Three different atoms in a one-dimensional trap

Atoms A, B and C of masses 1, 2 and 1 move on a continuous line, each in a harmonic trap with ħ = ω = 1. Pairs repel by gδ(x − x′), with g(AB) = 10, g(AC) = 3 and g(BC) = 1. E is the second level of even parity of the internal motion, without the centre of mass's ½.

Bounds are rounded outwards (lower ones down, upper ones up). Gaps come from the printed numbers.

In mass-scaled coordinates this is a plane oscillator, where a pair of reduced mass μ makes a δ line of strength γ = g√μ: 10√(2/3) = 8.1650 for AB, 3√(1/2) = 2.1213 for AC and 1√(2/3) = 0.81650 for BC. Each ordering fills a wedge of angle φ, with cos²φ = (2/3) × (1/2)/1² = 1/3 (54.736°) for BAC, cos²φ = (2/3) × (2/3)/2² = 1/9 (70.529°) for ABC and cos²φ = (1/2) × (2/3)/1² = 1/3 (54.736°) for ACB. Free levels are 1, 3, 3, 3, 5, 5, 5, 5, …, and hard cores on all three pairs give 1 + 180°/54.736° in BAC, so 3 ≤ E ≤ 4.289.

In the free states with (2, 0), (1, 1) and (0, 2) quanta along and across AB, √π V = 8.1650 × [[1, 0, 0], [0, 0, 0], [0, 0, 1/2]] + 2.1213 × [[1/3, 0, 1/3], [0, 2/3, 1/3], [1/3, 1/3, 1/2]] + 0.81650 × [[11/27, 4/27, 4/27], [4/27, 8/27, −10/27], [4/27, −10/27, 43/54]] ≈ [[9.205, 0.121, 0.828], [0.121, 1.656, 0.405], [0.828, 0.405, 5.793]], with eigenvalues 1.617, 5.637 and 9.401, so first order estimates 3 + 1.617/√π = 3.912.

Weinstein weakens each line by letting it act on only n Hermite modes. With G their free resolvent, each negative eigenvalue of 1/γ + G(ε) is a level lifted above ε. Take ε = 3.14 and the mode exp(−x²/2), which leaves 2.64 for the motion across. On one line G = Γ(−1.07)/2Γ(−0.57) = −1.9308. Between lines √π G = Σⱼ C(2j, j) 4⁻ʲ cos²ʲφ/(2j + 1 − ε):
AB and AC: −1/2.14 − (1/6)/0.14 + (1/24)/1.86 + (5/432)/3.86 + (35/10368)/5.86 + …, so the whole series gives G = −0.9205
AB and BC: −1/2.14 − (1/18)/0.14 + (1/216)/1.86 + (5/11664)/3.86 + 4.17×10⁻⁵/5.86 + …, so G = −0.4861
AC and BC: −1/2.14 − (1/6)/0.14 + (1/24)/1.86 + (5/432)/3.86 + (35/10368)/5.86 + …, so G = −0.9205.
On AB, AC and BC, 1/γ + G = [[0.1225 − 1.9308, −0.9205, −0.4861], [−0.9205, 0.4714 − 1.9308, −0.9205], [−0.4861, −0.9205, 1.2247 − 1.9308]], with eigenvalues −2.99, −0.907 and −0.078. Of four free levels under 3.14, one can stay, so E ≥ 3.14. At 3.19, [[−1.268, −0.737, −0.421], [−0.737, −0.919, −0.737], [−0.421, −0.737, −0.165]] lifts two of four, too few.

Rayleigh–Ritz with polynomials in each wedge's polar coordinates gives upper bounds. Gaps are relative to the shift from 3, about 0.547.
n | trial functions | lower | upper | gap | time
1 | hard cores | 3.14 | 4.29 | 210% | 0.12 s
2 | 19 | 3.546 | 3.577 | 5.7% | 0.11 s
4 | 61 | 3.54725 | 3.54745 | 0.037% | 0.13 s
8 | 127 | 3.547376 | 3.547425 | 0.0090% | 0.19 s
16 | 271 | 3.547409 | 3.547424 | 0.0027% | 0.42 s
32 | 433 | 3.5474190 | 3.5474239 | 0.00090% | 1.0 s
So 3.5474190 ≤ E ≤ 3.5474239. Eight modes give 3.263 without AB (whose trial ⟨V⟩ is 0.001), 3.120 without AC (whose trial ⟨V⟩ is 0.288) and 3.545 without BC (whose trial ⟨V⟩ is 0.001).

The same methods enclose the other low levels of this symmetry.
level | free | bounds (lower at n = 8) | all cores hard
lowest | 1 | [2.6253, 2.6266] | 1 + 180°/70.529° ≈ 3.552 in ABC
third | 3 | [3.956817, 3.956827] | 1 + 180°/54.736° ≈ 4.289 in ACB
fourth | 3 | [4.5220, 4.5259] | 3 + 180°/70.529° ≈ 5.552 in ABC
fifth | 5 | [5.359672, 5.359698] | 1 + 360°/70.529° ≈ 6.104 in ABC
sixth | 5 | [5.50621, 5.50633] | 3 + 180°/54.736° ≈ 6.289 in BAC

Scaling all couplings:
g(AB), g(AC), g(BC) | lower at n = 16 | upper
1, 0.3, 0.1 | 3.0870165 | 3.0870168
5, 1.5, 0.5 | 3.3528514 | 3.3528589
20, 6, 2 | 3.741733 | 3.741752
100, 30, 10 | 4.1076691 | 4.1076717